Stability against breakup of π⁺ μ⁺ e⁻ e⁻

Four point charges move in continuous three-dimensional space, with H = Σ pᵢ²/2mᵢ + Σᵢ<ⱼ qᵢqⱼ/rᵢⱼ and ħ = 1. Particles 1 to 4 are π⁺, μ⁺, e⁻, e⁻, with charges +1, +1, −1, −1 and masses 273.13, 206.77, 1, 1 in electron masses, so that energies are in hartree. Only Coulomb forces act, and nothing decays. E is the bottom of the spectrum, at zero total momentum, with identical particles symmetric in space. Labels such as 13 name groups of particles. Is there a bound state, and by how much?

All bounds are rounded outwards (lower ones down, upper ones up), with T and the required −V rounded up. Percentages come from the printed numbers and, except the first trial function's, are rounded down.

By the HVZ theorem the continuum starts at the lowest breakup into two fragments. A trial energy proves binding only against lower bounds on those. A fragment with no attraction counts as 0, and a pair with attraction −g/r and ν = 1/mᵢ + 1/mⱼ has −g²/(2ν). Triples are bounded below by a verified local energy (Barta) or by their pairs. Upper bounds come from Gaussians or from their own breakups. Rounded outwards:
13 (π⁺ e⁻), 14: g = 1, ν = 1/273.13 + 1, energy [−0.49818, −0.49817]
23 (μ⁺ e⁻), 24: g = 1, ν = 1/206.77 + 1, energy [−0.49760, −0.49759]
123 (π⁺ μ⁺ e⁻), 124: [−0.58746, −0.58609], at least 17% below its pair 13
134 (π⁺ e⁻ e⁻): [−0.52821, −0.52570], at least 5.5% below its pair 13
234 (μ⁺ e⁻ e⁻): [−0.52777, −0.52505], at least 5.5% below its pair 23

The breakups, up to symmetry, are:
fragments | their charges | energy
13 + 24 | 0, 0 | [−0.99578, −0.99576]
123 + 4 | +1, −1 | [−0.58746, −0.58609]
134 + 2 | −1, +1 | [−0.52821, −0.52570]
234 + 1 | −1, +1 | [−0.52777, −0.52505]
12 + 34 | +2, −2 | 0
The lowest is 13 + 24.

A first trial function is exp(−Σ aᵢⱼrᵢⱼ²), with a₁₃ = a₁₄ = 0.12, a₂₃ = a₂₄ = 0.12 and the rest zero. Its kinetic energy is (3/2)Σaν ≈ (3/2)(2 × 0.12 × 1.004 + 2 × 0.12 × 1.005) ≈ 0.723. Each ⟨1/r⟩ is √(8/(πΩ)), where Ω is the pair's resistance in a network of conductances aᵢⱼ: Ω₁₂ = 8.333, Ω₁₃ = Ω₁₄ = 6.250, Ω₂₃ = Ω₂₄ = 6.250, Ω₃₄ = 8.333. The potential energy is 0.5528 − 2 × 0.6383 − 2 × 0.6383 + 0.5528 ≈ −1.448. The total, about −0.725, is 27% short of −0.99578.

Sums of such Gaussians, symmetrized and with every aᵢⱼ locally optimized as a random search adds terms, under a growing cap on their widths, give in ball arithmetic the upper bounds U. Margins are relative, and rounded down.
Gaussians | U | margin below −0.99578 | seconds
1 | −0.870 | −12.7% | 0.06
3 | −1.005 | 0.925% | 0.2
8 | −1.106 | 11.0% | 1.1
20 | −1.13446 | 13.9% | 2.8
60 | −1.14198 | 14.6% | 6.0
200 | −1.14324 | 14.8% | 20

U first passes −0.99578 with three Gaussians. The system is bound, by at least 0.147. A separate comparison with the clamped-nuclei curve of H₂ gives E ≥ −1.1477, so the binding energy is at most 0.152.

In the last trial state (⟨1/r⟩ is rounded so as to raise the energy, and ⟨r⟩ is uncertified):
pairs | qᵢqⱼ | ⟨1/r⟩ | ⟨r⟩ | ⟨r⟩ of the pair alone
12 | +1 | 0.67382 | 1.54 | –
13, 14 | −1 | 0.88153 | 1.62 | 1.51
23, 24 | −1 | 0.88071 | 1.63 | 1.51
34 | +1 | 0.56430 | 2.26 | –
Its potential energy is thus V ≤ −2.2863, and its kinetic energy is found to be T ≤ 2.0010/m₁ + 1.9963/m₂ + 0.56309/m₃ + 0.56309/m₄. For other masses the same state, best dilated, gives E ≤ −V²/(4T). That proves binding if it's below each breakup whose fragments don't have opposite charges, since a 1/r tail binds any that do. For example:
change | T | E ≤ | those breakups ≥ | verdict
m₃ × 0.5 | 1.7063 | −0.7658 | −0.7476 (14 + 23) | bound
m₃ × 0.9 | 1.2058 | −1.0837 | −0.9463 (14 + 23) | bound
m₃ × 1.1 | 1.0920 | −1.1966 | −1.0454 (13 + 24) | bound
m₃ × 2 | 0.86162 | −1.5166 | −1.4904 (13 + 24) | bound
At the original masses it's enough that −V ≥ 2.1339 > √(4 × 1.1432 × 0.99578). The repulsions add up to at most 1.239 and can only raise thresholds, so they could all be 12% stronger.